Contact forces on a line: energy bounds for ABC with masses 1 : 4 : 2

Particles on a continuous line, at zero total momentum, have H = Σpᵢ²/2mᵢ − Σgᵢⱼ δ(xᵢ − xⱼ), with ħ = 1, masses m_A = 1, m_B = 4 and m_C = 2, and couplings g_AC = 1, g_BC = 1 and g_AB = 1, 2 or 5. Bound the bottom E of the spectrum of ABC, and test its stability.

Bounds given as decimals are rounded outwards (lower ones down, upper ones up), and decimal values of ε down. Percentages come from the printed numbers.

Pairs. If the kinetic energy is shared out as Σaᵢⱼpᵢⱼ², with pᵢⱼ conjugate to xᵢ − xⱼ, each attractive pair contributes at least −g²/4a. With μ the reduced mass, the naive a = 1/(4μ) drops the pairs' overall motion, and Hall and Post's a = (mᵢ + mⱼ)/(2μΣm) does not. Their optimized version also mixes spectators' momenta into each pᵢⱼ (particles are numbered alphabetically). Percentages are gaps to the best upper bound, relative to its size.
For g_AB = 1, the attractive pairs AB, AC and BC get a = (5/16, 3/8, 3/16) and E ≥ −4/5 − 2/3 − 4/3 = −14/5 (51%), or a = (25/56, 9/28, 9/28) and E ≥ −14/25 − 7/9 − 7/9 ≥ −2.116 (14%). With p₁₂ = (p₁ − p₂)/2 − (1/4)p₃, p₁₃ = (p₁ − p₃)/2 − (1/6)p₂ and p₂₃ = (p₂ − p₃)/2 + (1/10)p₁, the shares can be a = (0.3888, 0.4218, 0.3038), rounded down, and E ≥ −2.059 (11%).
For g_AB = 2, the attractive pairs AB, AC and BC get a = (5/16, 3/8, 3/16) and E ≥ −16/5 − 2/3 − 4/3 = −26/5 (57%), or a = (25/56, 9/28, 9/28) and E ≥ −56/25 − 7/9 − 7/9 ≥ −3.796 (15%). With p₁₂ = (p₁ − p₂)/2 − (1/4)p₃, p₁₃ = (p₁ − p₃)/2 and p₂₃ = (p₂ − p₃)/2 + (1/4)p₁, the shares can be a = (0.53333, 0.30000, 0.26666), rounded down, and E ≥ −3.646 (10%).
For g_AB = 5, the attractive pairs AB, AC and BC get a = (5/16, 3/8, 3/16) and E ≥ −20 − 2/3 − 4/3 = −22 (82%), or a = (25/56, 9/28, 9/28) and E ≥ −14 − 7/9 − 7/9 = −140/9 (28%). With p₁₂ = (p₁ − p₂)/2 − (6/23)p₃, p₁₃ = (p₁ − p₃)/2 + (3/11)p₂ and p₂₃ = (p₂ − p₃)/2 + (27/65)p₁, the shares can be a = (0.6120, 0.2216, 0.2076), rounded down, and E ≥ −12.55 (3.7%).

Orderings. Cut space into the orderings of the particles, and split each contact's g into shares y and y′ for the two orderings that meet there. In one ordering, give the particles numbers u that step up by y from left to right. Completing the squares |∂ᵢΨ + 2mᵢuᵢΨ|², with Σmu shifted to 0, absorbs those shares and leaves the energy ε = −2[Σmu² − (Σmu)²/Σm], so E ≥ min ε. One choice is y = g/2. Another is Barta's, 2mᵢuᵢ = −∂ᵢ ln ψ for ψ = exp(−Σκᵢⱼ|xᵢ − xⱼ|) with κ = μg, and then ε is ψ's local energy. Mirror images are counted together.
For g_AB = 1, κ = 4/5 (AB), 2/3 (AC) and 4/3 (BC).
ordering | ε for y = g/2 | 2mu from ψ | its ε
ABC | −10/7 | −22/15, −8/15, 2 | −19/9
ACB | −13/7 | −22/15, −2/3, 32/15 | −79/45
BAC | −19/7 | −32/15, 2/15, 2 | −71/45
Halving is limited by BAC, where u = (0, 1/2, 1) and E ≥ −2[9/4 − (5/2)²/7] = −19/7 (47%). Barta's choice is limited by ABC, and gives E ≥ −19/9 (14%).
For g_AB = 2, κ = 8/5 (AB), 2/3 (AC) and 4/3 (BC).
ordering | ε for y = g/2 | 2mu from ψ | its ε
ABC | −3 | −34/15, 4/15, 2 | −161/45
ACB | −13/7 | −34/15, −2/3, 44/15 | −169/45
BAC | −45/7 | −44/15, 14/15, 2 | −113/45
Halving is limited by BAC, where u = (0, 1, 3/2) and E ≥ −2[11/2 − 4²/7] = −45/7 (94%). Barta's choice is limited by ACB, and gives E ≥ −169/45 (14%).
For g_AB = 5, κ = 4 (AB), 2/3 (AC) and 4/3 (BC).
ordering | ε for y = g/2 | 2mu from ψ | its ε
ABC | −90/7 | −14/3, 8/3, 2 | −115/9
ACB | −13/7 | −14/3, −2/3, 16/3 | −131/9
BAC | −195/7 | −16/3, 10/3, 2 | −91/9
Halving is limited by BAC, where u = (0, 5/2, 3) and E ≥ −2[97/4 − (17/2)²/7] = −195/7 (130%). Barta's choice is limited by ACB, and gives E ≥ −131/9 (20%).

Best shares. Maximizing min ε, with y + y′ ≥ g at each contact, is a convex problem, whose solution is rounded here. The last column compares its multipliers with the orderings' probabilities in the best one-term trial state, each rounded so that they add up to 1. For g_AB = 1:
ordering | y | ε | probability
ABC | 0.616, 0.537 | −1.853 | 0.411 / 0.393
ACB | 0.555, 0.463 | −1.851 | 0.349 / 0.357
BAC | 0.384, 0.445 | −1.853 | 0.240 / 0.250
So E ≥ −1.853, and with six decimals in y, E ≥ −1.8518 (0.17%, 0.05 s).
For g_AB = 2:
ordering | y | ε | probability
ABC | 1.092, 0.485 | −3.322 | 0.424 / 0.411
ACB | 0.89, 0.515 | −3.315 | 0.306 / 0.288
BAC | 0.908, 0.11 | −3.318 | 0.270 / 0.301
So E ≥ −3.322, and with six decimals in y, E ≥ −3.319 (0.39%, 0.02 s).
For g_AB = 5:
ordering | y | ε | probability
ABC | 2.549, 0.274 | −12.16 | 0.452 / 0.452
ACB | 2.02, 0.726 | −12.16 | 0.211 / 0.185
BAC | 2.451, −1.02 | −12.15 | 0.337 / 0.363
So E ≥ −12.16, and with six decimals in y, E ≥ −12.149 (0.35%, 0.01 s).

Upper bounds. The state exp(−Σ c × gap between neighbours) is continuous if each rate c depends only on the two groups that the gap separates, and an ordering then has weight Π1/c, as does its mirror image.
For g_AB = 1, ψ has c = 22/15 (A|BC), 32/15 (B|AC) and 2 (C|AB), and the weighted mean of its ε gives E ≤ −83/45. Rates (1.4, 2.2, 2) give −1.8464, and a sum of six such terms gives −1.8487 (0.5 s).
For g_AB = 2, ψ has c = 34/15 (A|BC), 44/15 (B|AC) and 2 (C|AB), and the weighted mean of its ε gives E ≤ −3.291. Rates (2.2, 3, 2.1) give −3.300, and a sum of six such terms gives −3.306 (0.7 s).
For g_AB = 5, ψ has c = 14/3 (A|BC), 16/3 (B|AC) and 2 (C|AB), and the weighted mean of its ε gives E ≤ −325/27. Rates (4.5, 5.6, 2.3) give −12.086, and a sum of six such terms gives −12.107 (0.7 s).

Result. The same method bounds the fragments, whose energies are the break-up thresholds. For g_AB = 1, −1.8518 ≤ E ≤ −1.8487. The thresholds obey E(BC) ≥ −2/3, E(AB) ≥ −2/5 and E(AC) ≥ −1/3, so ABC is stable by at least 1.1. For g_AB = 2, −3.319 ≤ E ≤ −3.306. The thresholds obey E(AB) ≥ −8/5, E(BC) ≥ −2/3 and E(AC) ≥ −1/3, so ABC is stable by at least 1.7. For g_AB = 5, −12.149 ≤ E ≤ −12.107. The thresholds obey E(AB) ≥ −10, E(BC) ≥ −2/3 and E(AC) ≥ −1/3, so ABC is stable by at least 2.1.